Cutting a dodecahedron into fragments: lower bounds in the Hubbard model

The 20 sites have one orbital each, and the 30 bonds are 1–2–…–20, 1–11, 1–20, 2–9, 3–7, 4–20, 5–18, 6–16, 8–15, 10–14, 12–19 and 13–17. The Hamiltonian is H = −t Σ hᵢⱼ + U Σ nᵢ↑nᵢ↓, where hᵢⱼ = Σσ (c†ᵢσ cⱼσ + h.c.) hops along a bond. Here t = 1 and U = 4, so energies are in units of t.

We bound E₀, the lowest energy of this finite lattice model with 20 electrons, using interacting pieces of at most six sites.

Bounds are rounded outwards (lower ones down, upper ones up), unless marked “about”. Gaps and percentages come from the printed numbers.

From above, the best determinant found, which breaks spin symmetry with |n↑ − n↓| up to 0.71, gives −11.562 and a matrix-product state of bond dimension 300 gives E₀ ≤ −13.687, with a hopping energy of −23.1. For a lower bound, put xᵢ = nᵢ − 1 and qᵢ = xᵢ²/2. Since Σxᵢ = 0, the on-site terms equal 4Σqᵢ, and any multiple μΣxᵢ can be subtracted. If H is cut into pieces, E₀ is at least the sum of their lowest eigenvalues, each taken over all electron numbers N and spins S (Anderson's bound).

Start with the bonds. Each term is shared equally among those of the 30 pieces that contain it. Here μ = 0. Like pieces share a row.

piece | how many | N, S | energy ≥
−h₁₂ + (4/3)(q₁ + q₂) | 30 | 2, 0 | −1.4416

So E₀ ≥ −30×1.4416 = −43.2480.

The next table tunes the shares, then adds a free-electron piece that spans the whole graph (its minimum is −Σ|one-electron levels|), and then lets overlapping pieces trade terms Sᵢ·Sⱼ, xᵢxⱼ and longer hops that cancel in the sum. Each entry has its own tuned μ.

pieces | how many | sites in each | equal | tuned | free piece | trades | gap/hopping energy | seconds
bonds | 30 | 2 | −43.25 | −43.25 | −26.85 | −26.85 | 57% | 0.2
stars (a site and its neighbours) | 20 | 4 | −23.41 | −20.01 | −19.97 | −19.83 | 27% | 0.5
connected triples | 60 | 3 | −28.63 | −26.86 | −23.48 | −23.36 | 42% | 0.3
pentagons | 12 | 5 | −20.09 | −20.09 | −19.97 | −19.77 | 26% | 0.8
connected sets of four | 140 | 4 | −28.00 | −20.01 | −19.97 | −19.58 | 26% | 1.6
bonds with all their neighbours | 30 | 6 | −22.96 | −19.24 | −19.16 | −17.14 | 15% | 6.1

For the bonds with all their neighbours, the three steps remove 40%, 1% and 22% of the equal shares' gap. The connected sets of four end above the pentagons, although the latter have up to five sites. Without the free piece, the tuned bonds do worse than simply dropping U, which gives about −29.42.

Here is a whole certificate on the bonds with all their neighbours, with the shares from the column “tuned” rounded. Here μ = 0. Copies are images under the symmetries of H. A piece's slack is its mean in the symmetry-averaged trial state less its bound.

piece | copies | N, S | energy ≥ | slack
−0.15(h₁₂ + h₂₉ + h₃₄ + h₃₇) − 0.4h₂₃ + 0.05(q₁ + q₄ + q₇ + q₉) + (37/30)(q₂ + q₃) | 30 | 6, 0 | −0.650 | 0.194

So E₀ ≥ −30×0.650 = −19.500. The best entry in the table of all the cuts gives −17.14 ≤ E₀ ≤ −13.687.